Dicke model of 4 + 50 qubits

Qubits with Pauli matrices X, Y, Z form groups of N = 4 and 50, and Σₛ sums over group s. They couple to an untruncated mode through q = a + a† and yₛ = ΣₛXᵢ/√Nₛ. In units of a's quantum,
H = a†a + 0.125Σ₁Zᵢ + 2Σ₂Zᵢ + 0.2qy₁ + 0.25qy₂.
Enclose the ground energy E over all spin sectors, and ⟨q²⟩.

Bounds and percentage ranges are rounded outwards (lower ends down, upper ends up), and product states' energies are rounded up. Gaps and percentage errors come from the printed numbers.

With |A|² = A†A, a†a = |a − a†|²/4 + q²/4 − 1/2, so the commuting coordinates x = (q, y₁, y₂) have the potential xᵀKx/4, with K = [1, 0.4, 0.5; 0.4, 0, 0; 0.5, 0, 0]. The qubits' splittings are Δ = 0.25, 4. If each group were an oscillator (Holstein–Primakoff), the squared frequencies would be the eigenvalues of diag(1, 0.25, 4)(K + diag(0, 0.25, 4)), so z³ − 17.0625z² + 16.0225z − 0.2975 = 0 and z ≈ 0.0189, 0.977, 16.1. The unrounded roots estimate E as (Σ√z − 5.25)/2 − 100.5 ≈ −100.55777. A product state with ⟨X⟩ = 0, 0, and each mode in its best Gaussian state, gives E ≤ −100.50000. Ritz's method on 2480 permutation-symmetric states about it gives E ≤ −100.55291, a gain of C ≈ 0.0529.

From below, subtract |A|²/4 for one operator A on each mode and each qubit, as if the ground state were a Gaussian in x.
For a: A = (a − a†) + 0.965q + 0.347y₁ + 0.101y₂. Its commutator leaves (0.965 − 1)/2 = −0.0175.
For a qubit of group 1: A = −icY + 0.541(X − y₁/√4) + (0.165q + 0.413y₁ − 0.004y₂)/√4. Its own X has the weight 0.541 + (0.413 − 0.541)/4 = 0.509, so c = 0.25/0.509 ≈ 0.49116 makes the commutator supply 0.125Z. In the sum over the group, Σ(X − y/√N)² = N − y² and its cross terms cancel, so the group costs 4(c² + 0.541²)/4 ≤ 0.53392.
For a qubit of group 2: A = −icY + 2.002(X − y₂/√50) + (0.202q − 0.017y₁ + 1.998y₂)/√50. Its own X has the weight 2.002 + (1.998 − 2.002)/50 = 2.00192, so c = 4/2.00192 ≈ 1.9980818, and the cost is 50(c² + 2.002²)/4 ≤ 100.00419.
Let W's rows be the linear forms in x that end each A. What is left of K is
K + diag(0, 0.541², 2.002²) − WᵀW = [0.000746, 0.000434, −0.000401; 0.000434, 0.001414, 0.000571; −0.000401, 0.000571, 0.005783].
That is positive semidefinite, with the nonzero pivots 7.5e-4, 0.0012, 0.0050, so E ≥ −0.0175 − 0.53392 − 100.00419 = −100.55561.

With more digits, and with parts of W left out:
restriction | lower bound | gap/C | time
no x in the mode's A (adiabatic) | −101.001 | 8.5 | 10 ms
W diagonal | −101.085 | 10 | 10 ms
no q in the qubits' A | −100.613 | 1.1 | 10 ms
no y in the mode's A | −100.683 | 2.5 | 20 ms
no restriction | −100.55334 | 0.0081 | 20 ms
The oscillator estimate is too low by 8.3% to 9.2% of C.

Re-optimized squares give H + 0.01q² ≥ −100.54128 and H − 0.01q² ≥ −100.56582. Subtracting E ≤ −100.55291 and dividing shows 1.163 ≤ ⟨q²⟩ ≤ 1.291 in the ground state, where a's vacuum has 1.

With one thing changed, and C taken afresh in each row:
change | product state's ⟨X⟩ | its energy | oscillator estimate | E | gap/C
mode–qubit couplings × 0.25 | 0, 0 | −100.5000000 | −100.5028130 | [−100.5028124, −100.5028070] | 0.0019
× 0.5 | 0, 0 | −100.500000 | −100.511671 | [−100.511570, −100.511556] | 0.0012
× 0.75 | 0, 0 | −100.500000 | −100.528211 | [−100.527466, −100.527395] | 0.0026
× 1.5 | 0.802, 0.03 | −100.568 | unstable | [−100.674, −100.663] | 0.12
× 2 | 0.956, 0.072 | −100.926 | unstable | [−101.029, −100.998] | 0.43
each N × 4 | 0, 0 | −402.00000 | −402.05777 | [−402.05637, −402.05611] | 0.0046
each N × 20 | 0, 0 | −2010.00000 | −2010.05777 | [−2010.05755, −2010.05738] | 0.0030